7 + 12 unequal charges on the sphere S⁵ with the logarithmic repulsion −ln r

19 classical particles lie on the unit sphere in ℝ⁶: 7 of kind A with charge q = 1 and 12 of kind B with charge q = 3. A pair at chord distance r has the energy qq′ times −ln r. Enclose the lowest total energy E₀.

Bounds are rounded outwards (lower ones down, upper ones up). Unless stated otherwise, gaps come from the printed bounds, and shares of the gap are rounded so that they add up.

With t = x·y = 1 − r²/2, two unit charges have f(t) = −½ ln(2 − 2t). The zonal polynomials of S⁵ are P₁ = t, P₂ = (6t² − 1)/5, P₃ = (8t³ − 3t)/5, P₄ = (80t⁴ − 48t² + 3)/35, … By the addition theorem, Σ_ij z_i z_j P_k(t_ij) ≥ 0 for any weights z.

First take z = q. Then any h = Σ c_k P_k ≤ f with c₁, c₂, … ≥ 0 gives E₀ ≥ [1849c₀ − 115h(1)]/2, as Σq = 43 and Σq² = 115. That is the Delsarte–Yudin problem for M = 1849/115 ≈ 16.078 equal particles. If their low multipoles vanished, a particle's partners would have Σ t^j = M⟨t^j⟩ − 1, with the uniform average ⟨t^j⟩, that is −1, 1.6797, −1, 0.0049, … The best h of degree m touches f at the nodes t of their Gauss or Radau rule, with weights w, and proves 57.5 Σ w f. The table uses the unrounded t and w.
m | t (w) | f(t) | lower bound
1 | −0.066 (15.08) | −0.3787 | −328.4
2 | −1 (1.65), 0.048 (13.43) | −0.6931, −0.3218 | −314.23
3 | −0.664 (3.48), 0.113 (11.6) | −0.6011, −0.2867 | −311.47

A single h touches f at the same t for all pairs, whatever their charges. Instead give pairs of the kinds a and b their own h_ab = c_ab + Σ G_k[a, b] P_k ≤ f. If the matrices G_k are positive semidefinite, each multipole term T_k = ½ Σ_ij q_i q_j G_k[a_i, a_j] P_k(t_ij) is nonnegative, and E is a constant plus Σ_pairs qq′(f − h_ab) + Σ T_k. A certificate of degree 3, checked in interval arithmetic, is
h_AA = −0.30138 + 0.5769 P₁ + 0.264 P₂ + 0.139 P₃
h_AB = −0.30312 + 0.5531 P₁ + 0.2239 P₂ + 0.0795 P₃
h_BB = −0.30868 + 0.5303 P₁ + 0.1899 P₂ + 0.0455 P₃
The G_k pass an exact positivity test, with determinants 1.0×10⁻⁵, 2.4×10⁻⁶, 4.3×10⁻⁶. The constant is qq′c_ab for each pair, less ½q² Σ_k G_k[a, a] for each particle:
E₀ ≥ 21 × (−0.30138) + 252 × (−0.30312) + 594 × (−0.30868) − 3.5 × 0.9799 − 54 × 0.7657 = −310.84859.

Semidefinite programs give the best certificates. The middle columns are the dual optimum's nearest shell with at least 0.05 partners, as t (partners), and are uncertified.
degree | A around A | A around B | B around B | lower bound | seconds
1 | 0.017 (6) | −0.032 (7) | −0.084 (11) | −328.2 | 0.07
2 | 0.195 (6) | 0.109 (5.92) | 0.015 (10) | −314.00 | 0.1
3 | 0.46 (3.53) | 0.229 (4.45) | 0.05 (9.29) | −310.842 | 0.2
4 | 0.46 (3.53) | 0.228 (4.45) | 0.05 (9.29) | −310.842 | 0.2
7 | 0.46 (3.53) | 0.228 (4.45) | 0.05 (9.29) | −310.842 | 0.3
14 | 0.46 (3.53) | 0.228 (4.45) | 0.05 (9.29) | −310.842 | 0.6

The best of 800 numerical descents has its nearest pairs in these ranges (up to four in a row).
pairs | t (partners) | energy of all such pairs
A around A | 0.52 (0.57), 0.39 to 0.34 (4), 0.08 to 0.04 (1.43) | −3.233
A around B | 0.39 to 0.22 (3.5), −0.38 to −0.46 (2.67), −0.58 to −0.62 (0.83) | −88.986
B around B | 0.11 to −0.04 (7.67), −0.14 to −0.19 (2.33), −0.95 to −0.97 (1) | −218.205
So −310.842 ≤ E₀ ≤ −310.424. Relative to the correlation energy (the 57.55 saved over random positions), the gap is 1.8% with a single h of degree 3, and with matrices 31% at degree 1, 6.2% at 2, 0.73% at 3, 0.73% at 4, 0.73% at 7 and 0.73% at 14.

From unrounded values, the last gap comes from f − h on BB pairs (43%), f − h on AB pairs (28%), f − h on AA pairs (15%), T₃ (10%) and other terms, each no larger (4% in all). In the degree-14 certificate, the top eigenvectors of G₁, G₂, …, times the charges, weight a B 2.88, 2.54, 1.72 times as much as an A, against the charge ratio 3.